LiH₃⁵⁺ as a chain with a short middle bond: a lower bound from the local energy, built term by term

An electron moves around these fixed nuclei, with positions (x, y, z) in bohr:
  1: charge 3 at (0, 0, −0.096)
  2: charge 1 at (0, 0, 0.424)
  3: charge 1 at (0, 0, 0.824)
  4: charge 1 at (0, 0, 1.344)
E is the ground-state energy. In atomic units, without the constant repulsion between the nuclei, H = −∇²/2 + V, where V is the sum over the nuclei of −(charge)/(distance from the nucleus). Write Δ for ∇².
A variational calculation with many Gaussians gives E ≈ −8.372 (computed). The task is to prove a lower bound without a basis set.

Terms that are alike share a coefficient, and are written as sums:
  Σ is over all the nuclei
  Σ_A is over nucleus 1
  Σ_B is over nucleus 2
  Σ_C is over nucleus 3
  Σ_D is over nucleus 4
  Σ_K is over the pair (2, 3), 0.40 apart
  Σ_L is over the pair (1, 2), 0.52 apart
  Σ_M is over the pair (3, 4), 0.52 apart
Inside a sum, a is the electron's distance from the first nucleus and b from the second. So |∇a| = 1 and Δa = 2/a, and c = ∇a·∇b is the cosine of the angle between the directions to the two nuclei. Also r² = x² + y² + z².

The local energy of φ = exp(−S) is
  W = Hφ/φ = V + ΔS/2 − |∇S|²/2.
For any state ψ, integration by parts gives ⟨ψ|H − W|ψ⟩ = ∫|∇ψ − ψ∇φ/φ|²/2 ≥ 0, so E ≥ inf W (Barta's inequality). Here S must be finite inside the region. It may have cusps, but no kink across a surface, which would add a delta function to W. W is concave in the coefficients of S, so optimizing them is a convex problem with one constraint for each configuration, and only a few constraints are active. Adding a multiple of f to S changes W at the rate Δf/2 − ∇S·∇f. It can raise the best bound by at most its coefficient times the sum of these rates, weighted by the active constraints' Lagrange multipliers. Limits are for ε → 0⁺. Where W diverges, the constraint is that its leading coefficient is not negative, and the rates are those of that coefficient. The rates use the printed coefficients. Multipliers and optimized values are only computed. The multipliers add up to 1, apart from those where W diverges, and negligible ones are left out. “Proved” means that W ≥ the bound was verified for all configurations by interval arithmetic on boxes, with 1/r as a coordinate far away, and with each pole bounded through its coefficient. Proved bounds are rounded down, and the gaps and their percentages come from the bounds and E as printed.

Start with S = α Σ_A(a) + β Σ_B(a) + γ Σ_C(a) + δ Σ_D(a), a product of orbitals on all the nuclei. W's poles at the nuclei must not be negative, so α ≥ 3, β ≥ 1, γ ≥ 1 and δ ≥ 1. But far away all the ∇a are parallel, so |∇S|² tends to at least 36, and the best bound is only −18. S needs each cusp only near its own nucleus.

Each new term comes from a scan of simple ones, with additive constants sized from the variational calculation. Every candidate in turn is added, with all the coefficients roughly optimized, and one is picked by how close its bound comes to the computed E, with a penalty for a long formula. The other candidates shown are sampled afterwards, favouring those that gain, but leaving out any that beat it or nearly tie. Pairs of the candidates shown are tried too, though some may be skipped. A pair is kept only if it looks clearly better than those tried that include the term picked and have no tiny coefficient. The search also tries dropping a term that it added earlier, or changing any additive constant in it. These tries are reported only when they are adopted.

Round 1. About 330 candidates are tried for a term ηf, including these:
  f = ln(Σ_A(exp(−4a)) + Σ_B(exp(−4a)) + Σ_C(exp(−4a)) + 1.5 Σ_D(exp(−4a))).
  f = ln(5 Σ_A(exp(−1.5a)) + Σ_B(exp(−1.5a)) + Σ_C(exp(−1.5a)) + Σ_D(exp(−1.5a))).
  f = Σ_L(a/(a + b)), Δf = Σ_L(2/(a(a + b)) − 2(2 + c)/(a + b)² − 2a/(b(a + b)²) + 4a(1 + c)/(a + b)³).
  f = ln(Σ(exp(−3a))), for which, with m for the sum, ∇m = Σ((−3 exp(−3a))∇a), Δm = Σ((9 − 6/a) exp(−3a)) and Δf = Δm/m − |∇m|²/m².
With all the coefficients optimized again:
  f | best η | bound
  ln(Σ_A(exp(−4a)) + Σ_B(exp(−4a)) + Σ_C(exp(−4a)) + 1.5 Σ_D(exp(−4a))) | −0.37 | −8.83
  ln(5 Σ_A(exp(−1.5a)) + Σ_B(exp(−1.5a)) + Σ_C(exp(−1.5a)) + Σ_D(exp(−1.5a))) | −2.4 | −8.59
  Σ_L(a/(a + b)) | no gain (meaning under about 1% of what is left to gain)
  ln(Σ(exp(−3a))) | −0.56 | −8.82
Keep ln(5 Σ_A(exp(−1.5a)) + Σ_B(exp(−1.5a)) + Σ_C(exp(−1.5a)) + Σ_D(exp(−1.5a))), so that S = α Σ_A(a) + β Σ_B(a) + γ Σ_C(a) + δ Σ_D(a) + η ln(5 Σ_A(exp(−1.5a)) + Σ_B(exp(−1.5a)) + Σ_C(exp(−1.5a)) + Σ_D(exp(−1.5a))).
With η = −2.4, δ = −0.1, γ = 0.08, β = 0.13 and α = −0.02, E ≥ −8.6 is proved, which leaves a gap of 0.23 to the computed E.

Round 2. About 290 candidates are tried for a term ζf, including these:
  f = Σ_L(ln(0.5 + ab)), Δf = Σ_L(2a/(b(0.5 + ab)) + 2b/(a(0.5 + ab)) + 2c/(0.5 + ab) − a²/(0.5 + ab)² − b²/(0.5 + ab)² − 2abc/(0.5 + ab)²).
  f = Σ_K(b/(1 + a)), Δf = Σ_K(2/(b(1 + a)) − 2b/(a(1 + a)²) − 2c/(1 + a)² + 2b/(1 + a)³).
  f = ln(Σ_A(exp(−3a)) + Σ_B(exp(−3a)) + Σ_C(exp(−3a)) + 0.03 Σ_D(exp(−3a))).
  f = Σ_L(a/(1 + b)), Δf = Σ_L(2/(a(1 + b)) − 2a/(b(1 + b)²) − 2c/(1 + b)² + 2a/(1 + b)³).
With all the coefficients optimized again:
  f | best ζ | bound
  Σ_L(ln(0.5 + ab)) | 0.22 | −8.476
  Σ_K(b/(1 + a)) | −0.17 | −8.584
  ln(Σ_A(exp(−3a)) + Σ_B(exp(−3a)) + Σ_C(exp(−3a)) + 0.03 Σ_D(exp(−3a))) | −0.10 | −8.565
  Σ_L(a/(1 + b)) | −0.51 | −8.440
Keep Σ_L(a/(1 + b)), so that S = α Σ_A(a) + β Σ_B(a) + γ Σ_C(a) + δ Σ_D(a) + η ln(5 Σ_A(exp(−1.5a)) + Σ_B(exp(−1.5a)) + Σ_C(exp(−1.5a)) + Σ_D(exp(−1.5a))) + ζ Σ_L(a/(1 + b)).
With ζ = −0.5, η = −2.03, δ = 0, γ = 0.08, β = 0.048 and α = 0.749, E ≥ −8.442 is proved, which leaves a gap of 0.070.
At the optimum, the active constraints are:
  (1) (0.229, 0, −0.114), 0.23 from nucleus 1: multiplier 0.47
  (2) (0.58, 0, 0.44), 0.58 from nucleus 2: multiplier 0.43
  (3) (0, 0, 0.28), 0.14 from nucleus 2: multiplier 0.09
  (4) (0, 0, 0.87), 0.046 from nucleus 3: multiplier 0.01

Round 3. About 280 candidates are tried for a term κf, including these:
  f = ln(0.7 Σ_A(exp(−6a)) + Σ_B(exp(−6a)) + Σ_C(exp(−6a)) + Σ_D(exp(−6a))).
  f = Σ_M(1/(0.5 + ab)), Δf = Σ_M(−2a/(b(0.5 + ab)²) − 2b/(a(0.5 + ab)²) − 2c/(0.5 + ab)² + 2a²/(0.5 + ab)³ + 2b²/(0.5 + ab)³ + 4abc/(0.5 + ab)³).
  f = z²/√(0.5 + r²), Δf = −7z²/((0.5 + r²)√(0.5 + r²)) + 3r²z²/((0.5 + r²)²√(0.5 + r²)) + 2/√(0.5 + r²).
One more from the sample is left out, because its weighted sum of rates is unreliable.
With all the coefficients optimized again:
  f | rates at (1), (2), (3), (4) | weighted sum | best κ | bound
  ln(0.7 Σ_A(exp(−6a)) + Σ_B(exp(−6a)) + Σ_C(exp(−6a)) + Σ_D(exp(−6a))) | −2.7, 9.1, −32, −94 | −1.2 | −0.0071 | −8.432
  Σ_M(1/(0.5 + ab)) | 0.98, 1.1, −2.3, −29 | 0.44 | 0.10 | −8.408
  z²/√(0.5 + r²) | 0.98, −0.060, 0.021, −3.6 | 0.40 | 0.015 | −8.436
Keep Σ_M(1/(0.5 + ab)), so that S = α Σ_A(a) + β Σ_B(a) + γ Σ_C(a) + δ Σ_D(a) + η ln(5 Σ_A(exp(−1.5a)) + Σ_B(exp(−1.5a)) + Σ_C(exp(−1.5a)) + Σ_D(exp(−1.5a))) + ζ Σ_L(a/(1 + b)) + κ Σ_M(1/(0.5 + ab)).
With κ = 0.1, ζ = −0.49, η = −2.13, δ = −0.1, γ = 0.23, β = 0.039 and α = 0.603, E ≥ −8.41 is proved, which leaves a gap of 0.038.
At the optimum, the active constraints are:
  (1) (0.21, 0, −0.12), 0.21 from nucleus 1: multiplier 0.43
  (2) (0.23, 0, 0.35), 0.24 from nucleus 2: multiplier 0.24
  (3) (1.05, 0, 0.19), 1.1 from nuclei 1 and 2: multiplier 0.21
  (4) (0.34, 0, 0.8), 0.34 from nucleus 3: multiplier 0.1
  (5) (0.08, 0, 0.25), 0.19 from nucleus 2: multiplier 0.02
  (6) (ε, 0, 0.824), on nucleus 3: εW → γ − 0.459η − 2.08κ − 1 (to three digits), multiplier 0.046

Round 4. About 270 candidates are tried for a term νf, including these:
  f = Σ_A(ln(0.2 + a²)), Δf = Σ_A(6/(0.2 + a²) − 4a²/(0.2 + a²)²).
  f = Σ_M((a − b)³), Δf = Σ_M(−6a²/b + 30a + 6b²/a − 30b − 12ac + 12bc).
  f = Σ_M(a/(0.5 + b)), Δf = Σ_M(2/(a(0.5 + b)) − 2a/(b(0.5 + b)²) − 2c/(0.5 + b)² + 2a/(0.5 + b)³).
  f = Σ_K(1/(a² + b²)), Δf = Σ_K(−12/(a² + b²)² + 8a²/(a² + b²)³ + 8b²/(a² + b²)³ + 16abc/(a² + b²)³).
  f = Σ_C(ln(0.1 + a)), Δf = Σ_C(2/(a(0.1 + a)) − 1/(0.1 + a)²).
  f = z/(0.2 + r²), Δf = 8r²z/(0.2 + r²)³ − 10z/(0.2 + r²)².
With all the coefficients optimized again:
  f | rates at (1), (2), (3), (4), (5), (6) | weighted sum | best ν | bound
  Σ_A(ln(0.2 + a²)) | 5.2, −0.31, −4.6, −3.1, 3.8, 0 | 0.96 | 0.0059 | −8.404
  Σ_M((a − b)³) | 0.0984, 0.218, −0.258, −1.04, 0.593, 0.811 | −0.014 | no gain
  Σ_M(a/(0.5 + b)) | −0.256, 0.732, −0.662, 0.0616, 1.04, 0.980 | −0.0014 | no gain
  Σ_K(1/(a² + b²)) | 4.4, 5.3, 2.3, 33, −8.9, 0 | 6.8 | 0.00048 | −8.405
  Σ_C(ln(0.1 + a)) | −1.0, 2.1, −1.9, −0.46, 3.0, 10 | 0.15 | no gain
  z/(0.2 + r²) | 8.4, −6.6, 0.50, 0.34, −16, 0 | 1.8 | 0.0051 | −8.401
Keep z/(0.2 + r²), so that S = α Σ_A(a) + β Σ_B(a) + γ Σ_C(a) + δ Σ_D(a) + η ln(5 Σ_A(exp(−1.5a)) + Σ_B(exp(−1.5a)) + Σ_C(exp(−1.5a)) + Σ_D(exp(−1.5a))) + ζ Σ_L(a/(1 + b)) + κ Σ_M(1/(0.5 + ab)) + νz/(0.2 + r²).
With ν = 0.005, κ = 0.1, ζ = −0.46, η = −2.12, δ = −0.1, γ = 0.235, β = 0.061 and α = 0.582, E ≥ −8.402 is proved, which leaves a gap of 0.030.
At the optimum, the active constraints are:
  (1) (0.26, 0, 0.37), 0.27 from nucleus 2: multiplier 0.41
  (2) (0.94, 0, 0.14), 0.97 from nucleus 1: multiplier 0.36
  (3) (0, 0, −0.19), 0.094 from nucleus 1: multiplier 0.12
  (4) (0.14, 0, 0.11), 0.25 from nucleus 1: multiplier 0.09
  (5) (0.34, 0, 0.81), 0.34 from nucleus 3: multiplier 0.02

Round 5. About 260 candidates are tried for a term τf, including these:
  f = Σ_K(1/(a + b)), Δf = Σ_K(−2/(a(a + b)²) − 2/(b(a + b)²) + 4(1 + c)/(a + b)³).
  f = Σ_A(ln(0.5 + a²)), Δf = Σ_A(6/(0.5 + a²) − 4a²/(0.5 + a²)²).
  f = Σ_A(ln(0.05 + a²)), Δf = Σ_A(6/(0.05 + a²) − 4a²/(0.05 + a²)²).
  f = Σ_K(ln(a + b)), Δf = Σ_K(2/(a(a + b)) + 2/(b(a + b)) − 2(1 + c)/(a + b)²).
  f = ln(Σ_A(exp(−6a)) + 30 Σ_B(exp(−6a)) + Σ_C(exp(−6a)) + Σ_D(exp(−6a))).
With all the coefficients optimized again:
  f | rates at (1), (2), (3), (4), (5) | weighted sum | best τ | bound
  Σ_K(1/(a + b)) | 0.58, 1.3, 2.7, −1.8, 5.2 | 0.97 | 0.0075 | −8.3950
  Σ_A(ln(0.5 + a²)) | −0.0063, −3.5, 4.5, 3.1, −2.2 | −0.49 | −0.0052 | −8.3986
  Σ_A(ln(0.05 + a²)) | −2.9, −5.7, 34, 7.5, −3.9 | 1.4 | 0.0014 | −8.3989
  Σ_K(ln(a + b)) | 2.2, −2.4, −3.6, 3.7, −2.3 | −0.11 | −0.012 | −8.4000
  ln(Σ_A(exp(−6a)) + 30 Σ_B(exp(−6a)) + Σ_C(exp(−6a)) + Σ_D(exp(−6a))) | −11, 14, −11, −17, 5.9 | −2.2 | −0.0024 | −8.3969
Keep Σ_K(1/(a + b)), so that S = α Σ_A(a) + β Σ_B(a) + γ Σ_C(a) + δ Σ_D(a) + η ln(5 Σ_A(exp(−1.5a)) + Σ_B(exp(−1.5a)) + Σ_C(exp(−1.5a)) + Σ_D(exp(−1.5a))) + ζ Σ_L(a/(1 + b)) + κ Σ_M(1/(0.5 + ab)) + νz/(0.2 + r²) + τ Σ_K(1/(a + b)).
With τ = 0.0075, ν = 0.006, κ = 0.11, ζ = −0.42, η = −2.154, δ = −0.152, γ = 0.287, β = 0.0682 and α = 0.5086, E ≥ −8.396 is proved, which leaves a gap of 0.024.

In all, S = 0.5086 Σ_A(a) + 0.0682 Σ_B(a) + 0.287 Σ_C(a) − 0.152 Σ_D(a) − 2.154 ln(5 Σ_A(exp(−1.5a)) + Σ_B(exp(−1.5a)) + Σ_C(exp(−1.5a)) + Σ_D(exp(−1.5a))) − 0.42 Σ_L(a/(1 + b)) + 0.11 Σ_M(1/(0.5 + ab)) + 0.006z/(0.2 + r²) + 0.0075 Σ_K(1/(a + b))
gives E ≥ −8.396. The gap is 0.29% of the binding energy, −E.